Grand potential of free fermions on a three-dimensional net with coordination 3, 4 and 8 at T = 1/2

The infinite net has sites A, B, C and D in each cell (r₁,r₂,r₃). The bonds are A–B, A–B(0,−1,0), A–B(0,0,−1), B–B(0,1,0), B–C, B–D, B–D(−1,0,0), C–C(0,1,0), D–D(0,1,0) and their translates, where a bare letter means cell 0. Spinless fermions hop with the one-particle matrix h, whose elements are −1 on every bond, with site energies 2 measured from the chemical potential. With Boltzmann's constant 1, bound W = 1 − T ln 2 − Ω, where Ω is the grand potential per site.

Bounds are rounded outwards (lower ones down, upper ones up), and the gaps between them come from the printed numbers. The factor by which the site weights grow is rounded up to a multiple of 1/2.

Over h's eigenvalues ε, Ω = ⟨ε⟩/2 − T⟨ln 2cosh(ε/2T)⟩. So W is the mean of g(x) = (1/2) ln cosh(√x) over the spectrum of x = h². As a sum of T ln(1 + x/ν²) over Matsubara frequencies ν, g has derivatives of alternating sign. The absolute entries of h map the site weights (3, 5, 2, 3) to (21, 37, 13, 22), at most 15/2 times as much, so x ≤ 225/4.

Summing the squares in a row of hᵏ gives the diagonal of h²ᵏ.
At A, h²: 2² + 3×1² = 7; h⁴: 7² + 4² + 2×3² + 19×1² = 102; h⁶: 24² + 22² + 2×16² + 3×6² + 4×5² + 10×4² + 2×3² + 13×2² + 20×1² = 2030; h⁸: 104² + 102² + 2×64² + 2×39² + 38² + 4×30² + 4×29² + 4×23² + 2×22² + 8×14² + 7×12² + 2×8² + 2×6² + 10×5² + 6×4² + 22×3² + 9×2² + 50×1² = 47352.
At B, h²: 2² + 8×1² = 12; h⁴: 12² + 4×4² + 4×3² + 6×2² + 12×1² = 280; h⁶: 52² + 2×25² + 3×24² + 22² + 2×16² + 6×11² + 2×6² + 10×4² + 10×3² + 5×2² + 32×1² = 7778.
At C, h²: 2² + 3×1² = 7; h⁴: 7² + 3×4² + 2×2² + 7×1² = 112; h⁶: 26² + 24² + 2×18² + 2×11² + 5×6² + 2×4² + 6×3² + 4×2² + 8×1² = 2432; h⁸: 122² + 112² + 2×79² + 2×73² + 2×43² + 38² + 2×34² + 4×23² + 2×22² + 2×21² + 2×14² + 2×12² + 4×8² + 4×6² + 4×5² + 6×4² + 8×3² + 2² + 28×1² = 63368.
At D, h²: 2² + 4×1² = 8; h⁴: 8² + 4×4² + 4×2² + 12×1² = 156; h⁶: 32² + 2×25² + 2×21² + 4×11² + 8×6² + 4×4² + 12×3² + 8×2² + 12×1² = 4144.

For k = 0, 1, …, the moments mₖ = ⟨xᵏ⟩ begin 1, 17/2, 325/2, 4096, 236457/2, 3692241, 121302695, 8253695817/2. The means of (225/4 − x)xᵏ begin 191/4, 2525/8, 40357/8, 224343/2, 23664897/8, 345543445/4.

A Gauss, Radau or Lobatto rule replaces the spectrum by a few weighted nodes with the same moments up to order K, fixing none, one or both ends of x's range as nodes. The others are the roots of a polynomial that is orthogonal under the weight which vanishes at those ends. The rule integrates a Hermite interpolant of g, whose remainder has one sign, so rules with a node at 0 give lower bounds and the others upper bounds.
K = 1: Lobatto gives (191/225) g(0) + (34/225) g(225/4), so W ≥ 0.514.
   Gauss gives g(17/2), so W ≤ 1.113.
K = 2: Radau gives (361/650) g(0) + (289/650) g(325/17), so W ≥ 0.817.
   Radau gives 0.9619 g(2525/382) + 0.03808 g(225/4) ≈ 0.906 + 0.130, so W ≤ 1.036.
K = 3: Lobatto gives 0.4978 g(0) + 0.4904 g(15.98) + 0.01176 g(225/4) ≈ 0 + 0.810 + 0.040, so W ≥ 0.850.
   Gauss, from the roots of 361x² − 10859x + 33639, gives 0.7835 g(3.507) + 0.21647 g(26.574) ≈ 0.4712 + 0.4829, so W ≤ 0.955.
K = 4: Radau, from the roots of 33639x² − 1357369x + 9739661, gives 0.3766 g(0) + 0.4997 g(9.335) + 0.12365 g(31.016) ≈ 0 + 0.591 + 0.301, so W ≥ 0.892.
   Radau, from the roots of x² − 26.645x + 70.478, gives 0.7390 g(2.978) + 0.2573 g(23.67) + 0.003740 g(225/4) ≈ 0.393 + 0.537 + 0.013, so W ≤ 0.943.
K = 5: Lobatto, from the roots of x² − 36.942x + 235.05, gives 0.3486 g(0) + 0.4988 g(8.169) + 0.1514 g(28.77) + 0.001222 g(225/4) ≈ 0 + 0.5408 + 0.3536 + 0.0042, so W ≥ 0.898.
   Gauss, from the roots of 318988x³ − 16247049x² + 193895731x − 314543099, gives 0.6133 g(1.919) + 0.30896 g(15.19) + 0.077753 g(33.824) ≈ 0.2309 + 0.4951 + 0.1992, so W ≤ 0.926.

Gaps are relative to the last row's midpoint, W ≈ 0.914, and some odd K are skipped.
K | W ≥ | W ≤ | gap/W
6 | 0.908 | 0.923 | 1.6%
7 | 0.9100 | 0.9177 | 0.84%
8 | 0.9126 | 0.9169 | 0.47%
10 | 0.9138 | 0.9152 | 0.15%
12 | 0.91428 | 0.91470 | 0.046%
14 | 0.91439 | 0.91453 | 0.015%
These rules and 14 exact moments took 0.6 s. The high-temperature series begins 17/8 − 325/48 + 2048/45 − 446641/1120 ≈ −357.9, with growing terms. Over a range of T, K = 8 gives:
T | W ≥ | W ≤
2 | 0.454762 | 0.454763
1 | 0.70220 | 0.70232
1/2 | 0.9126 | 0.9169
1/4 | 1.042 | 1.065
1/8 | 1.109 | 1.149

Now reverse the hopping's sign on the C–C(0,1,0) bonds.
At A, h²: 2² + 3×1² = 7; h⁴: 7² + 4² + 2×3² + 19×1² = 102; h⁶: 24² + 22² + 2×16² + 5×6² + 4×5² + 8×4² + 2×3² + 9×2² + 20×1² = 2054.
At B, h²: 2² + 8×1² = 12; h⁴: 12² + 4×4² + 4×3² + 4×2² + 12×1² = 272; h⁶: 52² + 2×25² + 3×22² + 20² + 2×16² + 4×11² + 2×6² + 10×4² + 8×3² + 5×2² + 36×1² = 7162.
At C, h²: 2² + 3×1² = 7; h⁴: 7² + 3×4² + 7×1² = 104; h⁶: 26² + 20² + 2×16² + 7×6² + 16×1² = 1856.
At D, h²: 2² + 4×1² = 8; h⁴: 8² + 4×4² + 4×2² + 12×1² = 156; h⁶: 32² + 2×25² + 2×21² + 4×11² + 8×6² + 4×4² + 8×3² + 8×2² + 16×1² = 4112.
The moments become 1, 17/2, 317/2, 3796, 205337/2, 2994191, …, first differing at m₂. With the same K for both models, it takes K = 10 to prove that this lowers Ω, by W ≥ 0.9155 against the old bound, W ≤ 0.9152.